Effective mass along ∇x from the ground state's density, in a body-centred cubic lattice with space group I2₁3

In the infinite continuum, H = −∇² + (∇²√ρ)/√ρ has ground state √ρ, where

ρ = 1 + 0.15 C₁ − 0.25 C₂
C₁ = sin(x + y) + sin(x − y) + cyclic
C₂ = cos 2x + cos 2y + cos 2z

For small k along ∇x the lowest band is φ|k|². Bound φ = m/m*, which is also a mean-field condensate's superfluid fraction at this density. “+ cyclic” adds the two images, under x → y → z → x, of all the terms before it in its sum.

Bounds are rounded outwards (lower ones down, upper ones up). Percentages come from the printed numbers.

For periodic u, the state √ρ exp(iκ(x + u)) has energy κ²J, where J = ⟨ρ|∇(x + u)|²⟩ is a mean over the cell. The best u is exact to order κ², so φ = min J. Subdividing the cell proves 0.12 ≤ ρ ≤ 1.88, so φ ≥ 0.12. By Cauchy–Schwarz, any conserved current also gives a lower bound. A uniform one gives φ ≥ 1/⟨1/ρ⟩ ≥ 0.78, and straight streamlines (Leggett) the mean of each line's harmonic mean, φ ≥ 0.90. At fixed x, ρ averages to 1 − 0.25 cos 2x, so the best u(x) gives the harmonic mean of that, φ ≤ 0.969.

Any u has a residual r = ∇·ρ∇(x + u), and correcting it would lower J by exactly ⟨r (−∇·ρ∇)⁻¹ r⟩. Replacing ρ there by its extremes puts the minimum between J − R/0.12 and J − R/1.88, where R = ⟨r (−∇²)⁻¹ r⟩. These 17 waves are needed, with −∇²f = tf:

wave | t | mean square
f₁ = cos x cos y | 2 | 1/4
f₂ = sin x sin z | 2 | 1/4
f₃ = sin 2x | 4 | 1/2
f₄ = cos y sin z | 2 | 1/4
f₅ = sin 2x sin y cos z | 6 | 1/8
f₆ = cos 2x cos y sin z | 6 | 1/8
f₇ = sin x cos 2y sin z | 6 | 1/8
f₈ = cos x sin 2y cos z | 6 | 1/8
f₉ = cos x cos y cos 2z | 6 | 1/8
f₁₀ = sin x sin y sin 2z | 6 | 1/8
f₁₁ = sin 2x cos 2y | 8 | 1/4
f₁₂ = sin 2x cos 2z | 8 | 1/4
f₁₃ = cos 3x cos y | 10 | 1/4
f₁₄ = sin 3x sin z | 10 | 1/4
f₁₅ = cos x cos 3y | 10 | 1/4
f₁₆ = sin x sin 3z | 10 | 1/4
f₁₇ = sin 4x | 16 | 1/2

∇x·∇C₁ = 2 f₁ − 2 f₂ and ∇x·∇C₂ = −2 f₃. So u = 0 has r = 0.3 f₁ − 0.3 f₂ + 0.5 f₃ and R = 0.3²×(1/4)/2 + 0.3²×(1/4)/2 + 0.5²×(1/2)/4 ≈ 0.05375, giving 0.552 ≤ φ ≤ 0.972, which gains nothing from below. Next vary u in f₁, f₂ and f₃.

−∇·(C₁∇f₁) = f₃ + f₄ + 3 f₆ + 3 f₈ + 2 f₁₁
−∇·(C₂∇f₁) = 2 f₉ + 2 f₁₃ + 2 f₁₅
−∇·(C₁∇f₂) = f₃ + f₄ − 3 f₆ + 3 f₁₀ − 2 f₁₂
−∇·(C₂∇f₂) = 2 f₇ + 2 f₁₄ + 2 f₁₆
−∇·(C₁∇f₃) = 2 f₁ + 2 f₂ + 8 f₅ − 6 f₁₃ + 6 f₁₄
−∇·(C₂∇f₃) = 4 f₁₁ + 4 f₁₂ + 4 f₁₇

With coefficients c₁, c₂ and c₃, J = 1 − 0.15 c₁ + 0.15 c₂ − 0.5 c₃ + 0.5 c₁² + 0.15 c₁c₃ + 0.5 c₂² + 0.15 c₂c₃ + 2 c₃². Near its minimum, u = 0.13 f₁ − 0.17 f₂ + 0.13 f₃ has J ≈ 0.9459 and
r = 0.001 f₁ + 0.001 f₂ − 0.014 f₃ + 0.006 f₄ − 0.156 f₅ − 0.135 f₆ − 0.085 f₇ − 0.0585 f₈ + 0.065 f₉ + 0.0765 f₁₀ + 0.091 f₁₁ + 0.079 f₁₂ + 0.182 f₁₃ − 0.202 f₁₄ + 0.065 f₁₅ − 0.085 f₁₆ + 0.13 f₁₇.
Then R ≈ 0.00446 (its largest parts being 23% from f₁₄, 19% from f₁₃ and 12% from f₁₇), so 0.908 ≤ φ ≤ 0.944. The best u has the symmetry of ∇x·∇ρ, and all such waves up to a cutoff give:

symmetrized waves in u | J ≤ | φ ≥ | φ ≤ | width/(1 − φ) | time
4 with t ≤ 4 | 0.946 | 0.910 | 0.944 | 57% | 1 ms
10 with t ≤ 6 | 0.945 | 0.917 | 0.943 | 44% | 1 ms
33 with t ≤ 14 | 0.9415 | 0.9348 | 0.9411 | 11% | 1 ms
79 with t ≤ 26 | 0.94047 | 0.93988 | 0.94043 | 0.92% | 2 ms
190 with t ≤ 50 | 0.940363 | 0.940301 | 0.940359 | 0.097% | 4 ms
428 with t ≤ 86 | 0.9403506 | 0.9403453 | 0.9403503 | 0.0084% | 12 ms

So 1.0634334 ≤ m*/m ≤ 1.0634392. Second order in ρ − 1 gives 1 − 0.05375, which is provably too high, by about 9.9% of 1 − φ.

Changing the modulation gives:

ρ | second order | certified φ
1 + 0.075 C₁ − 0.125 C₂ | 0.9866 | [0.9862, 0.9863]
1 − 0.25 C₂ | 0.9688 | [0.9670, 0.9671]
1 + 0.15 C₁ | 0.9775 | [0.9767, 0.9768]